BC₃²²⁺ as a regular tetrahedron: a lower bound from the local energy of a combination of Slater functions

An electron moves around these fixed nuclei, with positions (x, y, z) in bohr:
  1: charge 5 at (0.156, 0, 0.111)
  2: charge 6 at (0.016, 0.14, −0.087)
  3: charge 6 at (0.016, −0.14, −0.087)
  4: charge 6 at (−0.124, 0, 0.111)
E is the ground-state energy. In atomic units, without the constant repulsion between the nuclei, H = −∇²/2 + V, where V is the sum over the nuclei of −(charge)/(distance from the nucleus). Write Δ for ∇².
A variational calculation with many Gaussians gives E ≈ −90.06 (computed). The task is to prove a lower bound without a basis set.

Terms that are alike share a coefficient, and are written as sums:
  Σ is over all the nuclei
  Σ_A is over nucleus 1
  Σ_B is over nuclei 2, 3 and 4
  Σ_K is over the pairs (1, 2), (1, 3) and (1, 4), 0.28 apart
  Σ_L is over the pairs (2, 3), (2, 4) and (3, 4), 0.28 apart
  Σ_T is over the triples (1, 2, 3), (1, 2, 4) and (1, 3, 4)
Inside a sum, a, b and d are the electron's distances from the first, second and third nucleus. So |∇a| = 1 and Δa = 2/a, and c = ∇a·∇b is the cosine of the angle between the directions to the two nuclei. Also r² = x² + y² + z².

For a positive function P, which may have cusps but no kink across a surface, the local energy of φ = P is
  W = Hφ/φ = V − ΔP/(2P).
For any state ψ, integration by parts gives ⟨ψ|H − W|ψ⟩ = ∫|∇ψ − ψ∇φ/φ|²/2 ≥ 0, so E ≥ inf W (Barta's inequality). If P is a linear combination of fixed functions, W ≥ a given bound is one linear constraint on the coefficients for each point, so the best bound comes from linear programs, and needs no integrals. Only a few constraints are active. Adding a multiple of f to P changes W at the rate ((V − W)f − Δf/2)/P. The sum of these rates, weighted by the active constraints' Lagrange multipliers, is the rate at which the best bound starts to change, so it gives the coefficient's sign. The exception is an f that outgrows P far away, as a negative coefficient would then make P negative. Limits are for ε → 0⁺. Where W diverges, the constraint is that its leading coefficient is not negative, and the rates are those of that coefficient. The rates use the printed coefficients. Multipliers and optimized values are only computed. The multipliers add up to 1, apart from those where W diverges, and negligible ones are left out. “Proved” means that P > 0 and W ≥ the bound were verified for all configurations by interval arithmetic on boxes, with 1/r as a coordinate far away, and with each pole bounded through its coefficient. Proved bounds are rounded down, and the gaps and their percentages come from the bounds and E as printed.

Far away, W tends to −k²/2 if P falls off as exp(−kr), so the bound can only approach E if k ≤ √(−2E) ≈ 13.4. Start with equal orbitals on all the nuclei, P = Σ(exp(−12a)). At a nucleus, W has a pole with coefficient 12/P minus the charge. For one nucleus of each kind:
  nucleus 1: P ≈ 1.104, coefficient 5.870
  nucleus 2: P ≈ 1.104, coefficient 4.870
No pole is negative, and E ≥ −137 is proved, which leaves a gap of 47 to the computed E. W is lowest at (0.01, 0, 0.01), 0.17 from nuclei 2, 3 and 4, which is constraint (1).

Each new term comes from a scan of simple ones, with exponents and constants sized from the variational calculation. Every candidate in turn is added, with all the coefficients roughly optimized, and is set aside if that fails or makes them very large. One of the rest is picked by how close its bound comes to the computed E, with a penalty for a long formula. The other candidates shown are sampled afterwards, favouring those that gain, but leaving out any that beat it or nearly tie. Pairs of the candidates shown are tried too, though some may be skipped. A pair is kept only if it looks clearly better than those tried that include the term picked and have no tiny coefficient. The search also tries dropping a term that it added earlier. These tries are reported only when they are adopted.

Round 1. About 70 candidates are tried for a term βf, including these:
  f = Σ_K((a² − b²) exp(−20a)), Δf = Σ_K((−120a + 40b²/a + 400a² − 400b² + 80bc) exp(−20a)).
  f = Σ_L(ab exp(−10a − 10b)), Δf = Σ_L((2a/b + 2b/a − 20a(2 + c) − 20b(2 + c) + 2c + 200ab(1 + c)) exp(−10a − 10b)).
  f = Σ_B(a² exp(−12a)), Δf = Σ_B((6 − 72a + 144a²) exp(−12a)). It outgrows P far away, so β ≥ 0.
  f = Σ_L(ab exp(−6a − 6b)), Δf = Σ_L((2a/b + 2b/a − 12a(2 + c) − 12b(2 + c) + 2c + 72ab(1 + c)) exp(−6a − 6b)). It outgrows P far away, so β ≥ 0.
  f = Σ_K(b² exp(−12a)), Δf = Σ_K((6 − 24b²/a + 144b² − 48bc) exp(−12a)). It outgrows P far away, so β ≥ 0.
  f = Σ_A(a² exp(−20a)), Δf = Σ_A((6 − 120a + 400a²) exp(−20a)).
  f = exp(−12√(0.03 + r²)), Δf = (144r²/(0.03 + r²) + 12r²/((0.03 + r²)√(0.03 + r²)) − 36/√(0.03 + r²)) exp(−12√(0.03 + r²)).
With all the coefficients optimized again:
  f | rate at (1) | best β | bound
  Σ_K((a² − b²) exp(−20a)) | 1.5 | 1.8 | −134
  Σ_L(ab exp(−10a − 10b)) | 0.42 | 130 | −110
  Σ_B(a² exp(−12a)) | 0.84 | 27 | −123
  Σ_L(ab exp(−6a − 6b)) | 0.84 | 28 | −122
  Σ_K(b² exp(−12a)) | −3.0 | no gain (meaning under about 1% of what is left to gain)
  Σ_A(a² exp(−20a)) | 0.079 | 170 | −133
  exp(−12√(0.03 + r²)) | 25 | 7.7 | −100
Keep exp(−12√(0.03 + r²)), so that P = Σ(exp(−12a)) + β exp(−12√(0.03 + r²)).
With β = 7.7, E ≥ −99.6 is proved, which leaves a gap of 9.5.
At the optimum, the active constraints are:
  (1) (−0.01, 0, 0.18), 0.13 from nucleus 4: multiplier 0.7
  (2) (−0.069, 0, 0.096), 0.057 from nucleus 4: multiplier 0.3

Round 2. About 70 candidates are tried for a term γf, including these:
  f = Σ_L(b exp(−12a) + a exp(−12b)), Δf = Σ_L((2/b − 24b/a + 144b − 24c) exp(−12a) + (2/a − 24a/b + 144a − 24c) exp(−12b)). It outgrows P far away, so γ ≥ 0.
  f = Σ_T(exp(−4a − 4b − 4d)).
  f = Σ_K((b − a) exp(−12b)), Δf = Σ_K((−2/a + 2/b − 48 + 24a/b − 144a + 144b + 24c) exp(−12b)).
  f = Σ_A(a exp(−40a)), Δf = Σ_A((2/a − 160 + 1600a) exp(−40a)).
  f = Σ_K(b exp(−12a)), Δf = Σ_K((2/b − 24b/a + 144b − 24c) exp(−12a)). It outgrows P far away, so γ ≥ 0.
  f = exp(−12√(0.1 + r²)), Δf = (144r²/(0.1 + r²) + 12r²/((0.1 + r²)√(0.1 + r²)) − 36/√(0.1 + r²)) exp(−12√(0.1 + r²)).
With all the coefficients optimized again:
  f | rates at (1), (2) | weighted sum | best γ | bound
  Σ_L(b exp(−12a) + a exp(−12b)) | 0.17, −0.70 | −0.091 | no gain
  Σ_T(exp(−4a − 4b − 4d)) | 5.1, 1.3 | 4.0 | 0.92 | −97.0
  Σ_K((b − a) exp(−12b)) | 4.8, 0.49 | 3.5 | 0.90 | −97.4
  Σ_A(a exp(−40a)) | −0.072, −0.011 | −0.054 | −7.6 | −99.2
  Σ_K(b exp(−12a)) | −3.8, −4.2 | −3.9 | no gain
  exp(−12√(0.1 + r²)) | 0.25, −0.46 | 0.037 | no gain
Keep Σ_T(exp(−4a − 4b − 4d)), so that P = Σ(exp(−12a)) + β exp(−12√(0.03 + r²)) + γ Σ_T(exp(−4a − 4b − 4d)).
With γ = 0.9 and β = 6, E ≥ −97.1 is proved, which leaves a gap of 7.0.
At the optimum, the active constraint is:
  (1) (−0.11, 0.07, 0.06), 0.088 from nucleus 4: multiplier 1

Round 3. About 70 candidates are tried for a term δf, including these:
  f = Σ_K(exp(−12a − 6b)), Δf = Σ_K((−24/a − 12/b + 180 + 144c) exp(−12a − 6b)).
  f = Σ_A(exp(−12a)/(0.5 + a)), Δf = Σ_A((−24/(a(0.5 + a)) + 144/(0.5 + a) − 2/(a(0.5 + a)²) + 24/(0.5 + a)² + 2/(0.5 + a)³) exp(−12a)).
  f = Σ_K(a² exp(−12b)), Δf = Σ_K((6 − 24a²/b + 144a² − 48ac) exp(−12b)). It outgrows P far away, so δ ≥ 0.
  f = Σ_L((a − b) exp(−12a) + (b − a) exp(−12b)), Δf = Σ_L((2/a − 2/b − 48 + 24b/a + 144a − 144b + 24c) exp(−12a) + (−2/a + 2/b − 48 + 24a/b − 144a + 144b + 24c) exp(−12b)).
  f = Σ_L(exp(−2.4a − 9.6b) + exp(−9.6a − 2.4b)), Δf = Σ_L((−4.8/a − 19.2/b + 5.76(17 + 8c)) exp(−2.4a − 9.6b) + (−19.2/a − 4.8/b + 5.76(17 + 8c)) exp(−9.6a − 2.4b)).
  f = Σ_K(exp(−12b)/(0.5 + a)), Δf = Σ_K((−24/(b(0.5 + a)) + 144/(0.5 + a) − 2/(a(0.5 + a)²) + 24c/(0.5 + a)² + 2/(0.5 + a)³) exp(−12b)).
With all the coefficients optimized again:
  f | rate at (1) | best δ | bound
  Σ_K(exp(−12a − 6b)) | −1.9 | −0.49 | −96.2
  Σ_A(exp(−12a)/(0.5 + a)) | −3.3 | −0.24 | −96.3
  Σ_K(a² exp(−12b)) | −0.50 | no gain
  Σ_L((a − b) exp(−12a) + (b − a) exp(−12b)) | 5.3 | 0.45 | −95.4
  Σ_L(exp(−2.4a − 9.6b) + exp(−9.6a − 2.4b)) | 11 | 1.1 | −94.0
  Σ_K(exp(−12b)/(0.5 + a)) | 2.2 | 0.40 | −96.6
Keep Σ_L(exp(−2.4a − 9.6b) + exp(−9.6a − 2.4b)), so that P = Σ(exp(−12a)) + β exp(−12√(0.03 + r²)) + γ Σ_T(exp(−4a − 4b − 4d)) + δ Σ_L(exp(−2.4a − 9.6b) + exp(−9.6a − 2.4b)).
With δ = 1, γ = 3.7 and β = 8, E ≥ −94.1 is proved, which leaves a gap of 4.0.
At the optimum, the active constraints are:
  (1) (0.098, 0, 0.22), 0.12 from nucleus 1: multiplier 0.51
  (2) (−0.2, 0, 0), 0.13 from nucleus 4: multiplier 0.49

Round 4. So far k = 12. Try other values in P = Σ(exp(−ka)) + β exp(−k√(0.03 + r²)) + γ Σ_T(exp(−ka/3 − kb/3 − kd/3)) + δ Σ_L(exp(−0.8ka − 0.2kb) + exp(−0.2ka − 0.8kb)), with k/3 rounded up to two digits, optimizing the coefficients for each:
  k = 9.6: −100.8
  k = 10: set aside (meaning that the optimization failed, or made a coefficient far larger)
  k = 11: set aside
  k = 12: −94.0
  k = 13: −99.7
So k stays at 12.

Round 5. About 70 candidates are tried for a term ηf, including these:
  f = Σ_A(a² exp(−20a)).
  f = Σ_K(exp(−20a − 20b)), Δf = Σ_K((−40/a − 40/b + 800 + 800c) exp(−20a − 20b)).
  f = Σ_K(exp(−10a − 10b)), Δf = Σ_K((−20/a − 20/b + 200 + 200c) exp(−10a − 10b)).
  f = exp(−12√(0.1 + r²)).
  f = exp(−20√(0.03 + r²)), Δf = (400r²/(0.03 + r²) + 20r²/((0.03 + r²)√(0.03 + r²)) − 60/√(0.03 + r²)) exp(−20√(0.03 + r²)).
With all the coefficients optimized again:
  f | rates at (1), (2) | weighted sum | best η | bound
  Σ_A(a² exp(−20a)) | 0.087, −0.0037 | 0.043 | 9.2 | −93.9
  Σ_K(exp(−20a − 20b)) | −0.13, −0.015 | −0.074 | −4.1 | −93.7
  Σ_K(exp(−10a − 10b)) | −0.53, −0.59 | −0.56 | −0.72 | −93.8
  exp(−12√(0.1 + r²)) | 0.054, 0.11 | 0.081 | 25 | −92.9
  exp(−20√(0.03 + r²)) | −0.12, −0.10 | −0.11 | −19 | −92.3
Keep exp(−20√(0.03 + r²)), so that P = Σ(exp(−12a)) + β exp(−12√(0.03 + r²)) + γ Σ_T(exp(−4a − 4b − 4d)) + δ Σ_L(exp(−2.4a − 9.6b) + exp(−9.6a − 2.4b)) + η exp(−20√(0.03 + r²)).
With η = −20, δ = 1, γ = 3.5 and β = 12, E ≥ −92.4 is proved, which leaves a gap of 2.3.
At the optimum, the active constraints are:
  (1) (−0.07, 0, 0.2), 0.10 from nucleus 4: multiplier 0.88
  (2) (−0.03, 0, −0.02), 0.16 from nuclei 2, 3 and 4: multiplier 0.12

Round 6. About 70 candidates are tried for a term ζf, including these:
  f = Σ_B(exp(−20a)), Δf = Σ_B((400 − 40/a) exp(−20a)).
  f = Σ_K(b² exp(−12a)). It outgrows P far away, so ζ ≥ 0.
  f = Σ_K(exp(−2.4a − 9.6b)), Δf = Σ_K((−4.8/a − 19.2/b + 5.76(17 + 8c)) exp(−2.4a − 9.6b)).
  f = Σ_L(ab exp(−10a − 10b)).
With all the coefficients optimized again:
  f | rates at (1), (2) | weighted sum | best ζ | bound
  Σ_B(exp(−20a)) | −2.4, −4.1 | −2.6 | −0.24 | −91.85
  Σ_K(b² exp(−12a)) | −0.34, −0.27 | −0.33 | no gain
  Σ_K(exp(−2.4a − 9.6b)) | 2.9, −2.2 | 2.3 | no gain
  Σ_L(ab exp(−10a − 10b)) | 0.0097, 0.034 | 0.013 | 2.4 | −92.23
Keep Σ_B(exp(−20a)), so that P = Σ(exp(−12a)) + β exp(−12√(0.03 + r²)) + γ Σ_T(exp(−4a − 4b − 4d)) + δ Σ_L(exp(−2.4a − 9.6b) + exp(−9.6a − 2.4b)) + η exp(−20√(0.03 + r²)) + ζ Σ_B(exp(−20a)).
With ζ = −0.24, η = −15, δ = 0.9, γ = 3.3 and β = 9.3, E ≥ −91.9 is proved, which leaves a gap of 1.8.

In all, P = Σ(exp(−12a)) + 9.3 exp(−12√(0.03 + r²)) + 3.3 Σ_T(exp(−4a − 4b − 4d)) + 0.9 Σ_L(exp(−2.4a − 9.6b) + exp(−9.6a − 2.4b)) − 15 exp(−20√(0.03 + r²)) − 0.24 Σ_B(exp(−20a))
gives E ≥ −91.9. The gap is 2.0% of the binding energy, −E.